Charge transfer with seven strictly correlated electrons on 9 sites of a triangular lattice

A finite lattice model has seven electrons, at most two per site. Along two unit vectors at 60°, the sites are A (1,0), B (2,0), C (3,0), D (0,1), E (2,1), F (3,1), G (0,2), H (2,2), J (0,3):

   A B C
  D   E F
   G   H
    J

The screened pair energy 120 exp(−r/2)/r is rounded to w = 73, 29, 22, 12, 9 at squared distances r² = 1, 3, 4, 7, 9. A pair on one site has w = 150. For 0 ≤ x ≤ 1 the mean occupations are ρ = A x, B 1.2, C 1, D 0.5, E 1.7 − x, F 0.4, G 0.4, H 0.7, J 1.1. A plan is a mixture of configurations (lists of occupied sites) with these means, and V(x) is the least mean repulsion of any plan.

The pair energies are
    A   B   C   D   E   F   G   H   J
A 150  73  22  73  29  12  29  12  12
B     150  73  29  73  29  22  22  12
C         150  12  73  73  12  29   9
D             150  22   9  73  12  22
E                 150  73  29  73  22
F                     150  12  73  12
G                         150  22  73
H                             150  29
J                                 150

Lower bounds. For a potential u on the sites, let c be the least of repulsion minus summed u over the 2304 configurations. Averaging over a plan gives V(x) ≥ c + Σ u_i ρ_i(x), a line of slope u_A − u_E. Each u below is optimal at the stated x, and a configuration that attains c is in brackets.
1. At x = 0, u = (44, 233, 194, 0, 297, 153, 64, 125, 114) has c = 814 − 1149 = −335 (ABCEFJJ) and Σuρ = 1278.2 − 253x, so V ≥ 943.2 − 253x.
2. At x = 1, u = (91, 202, 112, 0, 145, 61, 13, 33, 53) has c = 851 − 754 = 97 (ABBCFHJ) and Σuρ = 711.9 − 54x, so V ≥ 808.9 − 54x.
3. Lines 1 and 2 cross at x ≈ 0.67, where u = (44, 182, 136, 0, 236, 92, 17, 68, 57) has c = 733 − 723 = 10 (ABCDEHJ) and Σuρ = 909.5 − 192x, so V ≥ 919.5 − 192x.
4. Lines 1 and 3 cross at x ≈ 0.39, where u = (54, 229, 183, 0, 283, 139, 54, 115, 94) has c = 774 − 1036 = −262 (ABCEFGJ) and Σuρ = 1200 − 229x, so V ≥ 938 − 229x.
5. Lines 2 and 3 cross at x ≈ 0.80, where u = (91, 229, 139, 0, 176, 65, 17, 41, 57) has c = 851 − 851 = 0 (ABBCFHJ) and Σuρ = 837.2 − 85x, so V ≥ 837.2 − 85x.
6. Lines 1 and 4 cross at x ≈ 0.22, where u = (44, 226, 184, 0, 287, 143, 61, 112, 101) has c = 774 − 1046 = −272 (ABCEFGJ) and Σuρ = 1214.2 − 243x, so V ≥ 942.2 − 243x.
7. Lines 3 and 5 cross at x ≈ 0.77, where u = (54, 192, 146, 0, 213, 102, 17, 78, 57) has c = 733 − 740 = −7 (ABCDEHJ) and Σuρ = 903.4 − 159x, so V ≥ 896.4 − 159x.
8. Lines 2 and 5 cross at x ≈ 0.91, where u = (91, 206, 116, 0, 153, 65, 17, 41, 57) has c = 851 − 782 = 69 (ABBCFHJ) and Σuρ = 747.5 − 62x, so V ≥ 816.5 − 62x.

Upper bounds. At both ends, and wherever the highest line changes, a plan attains it:
x = 0: 0.5 BCDEEHJ + 0.2 BCEEFGJ + 0.1 BBCEFJJ + 0.1 BBCEGHJ + 0.1 BCEFGHJ costs 0.5·925 + 0.2·1017 + 0.1·1003 + 0.1·925 + 0.1·845 = 943.2.
Lines 1 and 6, x = 1/10 = 0.1: 0.4 BCDEEHJ + 0.2 BBCEGHJ + 0.2 BCEEFGJ + 0.1 ABCEFJJ + 0.1 BCDEFHJ costs 0.4·925 + 0.2·925 + 0.2·1017 + 0.1·814 + 0.1·781 = 917.9.
Lines 6 and 4, x = 4.2/14 = 0.3: 0.4 BCDEEHJ + 0.2 ABCEFGJ + 0.2 BBCEGHJ + 0.1 ABCEFJJ + 0.1 BCDEFHJ costs 0.4·925 + 0.2·774 + 0.2·925 + 0.1·814 + 0.1·781 = 869.3.
Lines 4 and 3, x = 18.5/37 = 0.5: 0.2 ABCEFGJ + 0.2 ABCEGHJ + 0.2 BBCDEHJ + 0.2 BCDEEHJ + 0.1 ABCEFJJ + 0.1 BCDEFHJ costs 0.2·774 + 0.2·750 + 0.2·871 + 0.2·925 + 0.1·814 + 0.1·781 = 823.5.
Lines 3 and 7, x = 23.1/33 = 0.7: 0.2 ABCDEHJ + 0.2 ABCEFGJ + 0.2 ABCEGHJ + 0.2 BBCDEHJ + 0.1 ABCEFJJ + 0.1 BCDEFHJ costs 0.2·733 + 0.2·774 + 0.2·750 + 0.2·871 + 0.1·814 + 0.1·781 = 785.1.
Lines 7 and 5, x = 59.2/74 = 0.8: 0.3 ABCDEHJ + 0.2 ABCEFGJ + 0.2 ABCEGHJ + 0.1 ABCEFJJ + 0.1 BBCDEHJ + 0.1 BBCDFHJ costs 0.3·733 + 0.2·774 + 0.2·750 + 0.1·814 + 0.1·871 + 0.1·760 = 769.2.
Lines 5 and 8, x = 20.7/23 = 0.9: 0.4 ABCDEHJ + 0.2 ABCEFGJ + 0.1 ABBCGHJ + 0.1 ABCEFJJ + 0.1 ABCEGHJ + 0.1 BBCDFHJ costs 0.4·733 + 0.2·774 + 0.1·803 + 0.1·814 + 0.1·750 + 0.1·760 = 760.7.
Lines 8 and 2, x = 7.6/8 = 0.95: 0.45 ABCDEHJ + 0.2 ABCEFGJ + 0.15 ABBCGHJ + 0.1 ABCEFJJ + 0.05 ABCFGHJ + 0.05 BBCDFHJ costs 0.45·733 + 0.2·774 + 0.15·803 + 0.1·814 + 0.05·662 + 0.05·760 = 757.6.
x = 1: 0.5 ABCDEHJ + 0.2 ABCEFGJ + 0.1 ABBCFJJ + 0.1 ABBCGHJ + 0.1 ABCFGHJ costs 0.5·733 + 0.2·774 + 0.1·871 + 0.1·803 + 0.1·662 = 754.9.
Mixing neighbouring plans attains it in between, so V is exact throughout. Its greatest sag below its end-to-end chord is 26.29, and relative to that the largest gap was 66% with 2 lines, 16% with 3, 13% with 4, 8.7% with 5 or 6 and 1.1% with 7.

At a kink two potentials are optimal, so their difference stops a combination of counts n from fluctuating:
x | slope | in every optimal plan
0.1 | −253 → −243 | 10n(AD) + 7n(G) + 3n(B) − 3n(HJ) = 7, and also n(ADG) = 1
0.3 | −243 → −229 | 17n(A) + 10n(BH) + 7n(D) + 6n(C) + 3n(EF) = 39, and also n(AH) = 1
0.5 | −229 → −192 | 47n(D) + 37n(A) + 10n(GJ) = 57, and also n(AD) = 1
0.7 | −192 → −159 | 33n(E) + 10n(DGJ) = 53
0.8 | −159 → −85 | 74n(AB) + 37n(DGJ) + 30n(C) = 252, and also n(AB) = 2
0.9 | −85 → −62 | n(BCE) = 3
0.95 | −62 → −54 | n(AD) − n(EH) = 0
For any bias b between −159 and −85, V(x) − bx is least at x = 0.8.